The saturation field of the Hubbard model on the square-kagome lattice

Spin-½ electrons move on an infinite two-dimensional lattice with sites A, B, C, D, E and F in each cell. Each cell's bonds, with the far end's cell offset in brackets, are of two types:
  α: A–B, A–C, B–D, C–D
  β: A–E, A–F, B–E, C–F, E–C(1,0), E–D(1,0), F–B(0,1), F–D(0,1)
Each site has four bonds.

  H = −Σ_bonds t T_ij + Σ_sites U d_i,

with T_ij = Σ_σ (c†_iσ c_jσ + h.c.), n_i = n_i↑ + n_i↓ and d_i = n_i↑ n_i↓. Here t = 1 and U = 4. There is n = 1 electron per site. A field adds −ω times the total Sᶻ. What is the least ω = ω_c at which the state with all spins up is a ground state?

Bounds are rounded outwards (lower ones down, upper ones up), and Lanczos's values of Δ up. Percentages come from the printed bounds.

A lower bound on ω_c. The polarized state cannot hop, and is an eigenstate of H with energy 0 per site. If one flipped spin changes H by Δ, a dilute gas of them wins for ω < −Δ. Apply S⁻_A − S⁻_B − S⁻_C + S⁻_D, summed over the cells R with phase exp(ik·R) at k = (0, 0). Lanczos's recursion from this state has the diagonal elements 0, 4, 4, 4, 4 and squared couplings 12, 38/3, 388/57, 30573/3686. Two vectors give Δ = 2 − √(4 + 12) ≤ −2.0000, and further ones −2.5787, −2.6912 and −2.7211.
A larger basis has every configuration, up to translation, that H reaches in a few steps from a flip within one site. At k = (0, 0) the proved bounds are:
steps | configurations | ω_c is at least
1 | 30 | 2.1281
2 | 74 | 2.6765
3 | 142 | 2.7222
4 | 246 | 2.7343
6 | 502 | 2.7384
8 | 862 | 2.7386
The flip can also fall apart. A hole at k = (0, 0) changes H by at most −2.0000, and a distant down electron at k = (0, 0) by at most 0.0000, so ω_c ≥ 2, which is no better.

An upper bound. Spread the terms of one cell of H − ωSᶻ − μ Σ n_i over equivalent places in a cluster operator h, or in several (I, II, …). The whole is then a positive sum of symmetric copies of these, so if all spins up is lowest in each, it is an exact ground state. The table has the least ω for which this was proved, with each type of term's total shared equally and with the shares optimized. In equal sharing, each of several clusters counts once for every symmetric copy that it has per cell. The equivalent sites are A ~ B ~ C ~ D and E ~ F. Sites are named by position, so B10 is site B of cell (1,0).
row | sites | bonds | equal weights | optimized | excess over 2.7386 | seconds
(a) | A00 B00; A00 E00 | 1α; 1β | 6.247 | 6.247 | 128% | <0.1
(b) | A00 B00 E00 | 1α 2β | 3.820 | 3.820 | 39% | <0.1
(c) | A00 B00 C00 E00 | 2α 2β | 5.048 | 3.813 | 39% | 0.2
(d) | A00 B00 C00 D00 E00 | 4α 2β | 5.866 | 3.809 | 39% | 0.3
(e) | A00 B00 C00 E00 F00 | 2α 4β | 4.302 | 3.411 | 25% | 0.3
(f) | A00 B00 C00 D00 E00 F00 | 4α 4β | 4.712 | 3.399 | 24% | 0.8
(g) | E01 F10 A11 B11 C11 D11 E11 | 4α 6β | 3.725 | 3.247 | 19% | 2

Row (a), with sites numbered from 1 as listed, has bonds α 12 in I and β 12 in II. At ω = 6.25 and μ = 0.879, take
  h on I = −4 T_12 + 8(d_1 + d_2)/2 − 1.758(n_1 + n_2)/2 − 12.5(Sᶻ_1 + Sᶻ_2)/2.
  h on II = −8 T_12 + 8 d_1 + 8 d_2 − 1.758 n_1 − 1.758 n_2 − 12.5 Sᶻ_1 − 12.5 Sᶻ_2.
All spins up has −8.008 and −16.016. With Sᶻ lower by ½, 1, 3/2, … the lowest levels exceed that by about 0.004, 0.004, 6.25, 12.50 on I; 0.008, 0.008, 12.51, 25.00 on II. So ω_c ≤ 6.25. The table's 6.247 has a separate certificate, not shown, with less rounded coefficients.

Row (b) has bonds α 12, β 13 23. At ω = 3.82 and μ = 1.202, take
  h = −4 T_12 − 8(T_13 + T_23)/2 + 16(d_1 + d_2)/2 + 8 d_3 − 4.808(n_1 + n_2)/2 − 2.404 n_3 − 15.28(Sᶻ_1 + Sᶻ_2)/2 − 7.64 Sᶻ_3.
All spins up has −18.672. The levels exceed that by about 1.42, 0.002, 0.008, 7.64, 16.70, 22.92. So ω_c ≤ 3.82.

Row (e) has bonds α 12 13, β 14 15 24 35. At ω = 3.42 and μ = 1.247, take
  h = −4(T_12 + T_13)/2 − 4.597(T_14 + T_15)/2 − 3.403(T_24 + T_35)/2 + 11.405 d_1 + 4.595(d_2 + d_3)/2 + 8(d_4 + d_5)/2 − 4.412 n_1 − 0.576(n_2 + n_3)/2 − 2.494(n_4 + n_5)/2 − 7.319 Sᶻ_1 − 6.361(Sᶻ_2 + Sᶻ_3)/2 − 6.84(Sᶻ_4 + Sᶻ_5)/2.
All spins up has −17.742. The levels exceed that by about 0.49, 0.01, 0.02, 0.32, 0.48, 3.43, 6.30, 9.21, 16.89, 20.52. So ω_c ≤ 3.42. The table's 3.411 has a separate certificate.

Row (g) is best, and equal weights reach only 3.725. Result: 2.7386 ≤ ω_c ≤ 3.247. So no larger complex can lie more than 0.5084 per flip below the best of the trial states. The upper bound comes from row (g), by a separate certificate that is not shown.